A particle in a wavy disc with the harmonics 2, 4 and 6

A hard wall follows (ρ cos t, ρ sin t), with ρ = 1 + 0.1 cos 2t + 0.1 cos 4t − 0.02 cos 6t. Bound the lowest eigenvalue λ of the continuum −∇² inside.

Bounds, including those on the sums u and v, are rounded outwards (lower ones down, upper ones up). Percentages come from the printed bounds.

The area is 1.0102π, so Faber–Krahn gives λ ≥ 5.724. In polar coordinates, these two sums solve −∇²ψ = k²ψ exactly, for k = 2.42 and 2.52:

u = J₀(2.42r) + 0.24 J₂(2.42r) cos 2θ + 2 J₄(2.42r) cos 4θ − 15 J₆(2.42r) cos 6θ
v = J₀(2.52r) + 0.26 J₂(2.52r) cos 2θ + 1.7 J₄(2.52r) cos 4θ − 12 J₆(2.52r) cos 6θ

Along the part of the wall that symmetry doesn't repeat, with each term rounded to three decimals and left out if that gives zero:

t | r | u on the wall | v on the wall
0° | 1.180 | −0.207 + 0.115 + 0.227 − 0.131 = 0.004 | −0.251 + 0.126 + 0.219 − 0.130 = −0.036
7.5° | 1.169 | −0.197 + 0.111 + 0.191 − 0.088 = 0.017 | −0.241 + 0.122 + 0.184 − 0.088 = −0.023
15° | 1.137 | −0.164 + 0.099 + 0.101 = 0.036 | −0.211 + 0.108 + 0.097 = −0.006
22.5° | 1.085 | −0.109 + 0.078 + 0.059 = 0.028 | −0.157 + 0.087 + 0.059 = −0.011
30° | 1.020 | −0.033 + 0.053 − 0.071 + 0.059 = 0.008 | −0.083 + 0.059 − 0.069 + 0.059 = −0.034
37.5° | 0.953 | 0.052 + 0.026 − 0.097 + 0.029 = 0.010 | 0.001 + 0.029 − 0.095 + 0.029 = −0.036
45° | 0.900 | 0.123 − 0.092 = 0.031 | 0.073 − 0.090 = −0.017
52.5° | 0.873 | 0.159 − 0.023 − 0.072 − 0.017 = 0.047 | 0.110 − 0.027 − 0.070 − 0.018 = −0.005
60° | 0.880 | 0.150 − 0.046 − 0.043 − 0.026 = 0.035 | 0.101 − 0.052 − 0.042 − 0.026 = −0.019
67.5° | 0.915 | 0.102 − 0.068 − 0.023 = 0.011 | 0.052 − 0.076 − 0.023 = −0.047
75° | 0.963 | 0.039 − 0.087 + 0.058 = 0.010 | −0.012 − 0.098 + 0.057 = −0.053
82.5° | 1.004 | −0.013 − 0.101 + 0.116 + 0.038 = 0.040 | −0.063 − 0.113 + 0.113 + 0.038 = −0.025
90° | 1.020 | −0.033 − 0.106 + 0.141 + 0.059 = 0.061 | −0.083 − 0.118 + 0.138 + 0.059 = −0.004

A fine grid with a bound on the second derivative proves u ≥ 0.0038 and v ≤ −0.0037 on the whole wall. As v(0) = 1, a nodal domain of v lies inside, so λ ≤ 2.52² = 6.3504. If u were negative somewhere inside, that nodal domain would have the level 2.42², and so by Faber–Krahn an area of at least 0.9874π. For r ≤ 0.2, |Jₘ(x)| ≤ (x/2)ᵐ/m! gives u ≥ J₀(0.484) − 0.008 > 0. The remaining area 0.9702π is too small. So u is positive, and by Barta λ ≥ 2.42² = 5.8564. Linear programs for the coefficients, which must leave a margin for the gaps in the grid, give:

highest order | lower | upper | gap/upper | time
0 | 4.15 | 7.61 | 45% | 0.3 s
2 | 4.85 | 7.15 | 32% | 0.4 s
4 | 5.55 | 6.70 | 17% | 0.5 s
8 | 5.92 | 6.30 | 6.0% | 0.6 s
14 | 6.04 | 6.17 | 2.1% | 0.8 s
22 | 6.090 | 6.118 | 0.46% | 0.9 s
34 | 6.094 | 6.114 | 0.33% | 1.7 s

The best lower bound, 6.094, beats Faber–Krahn by 6.5%.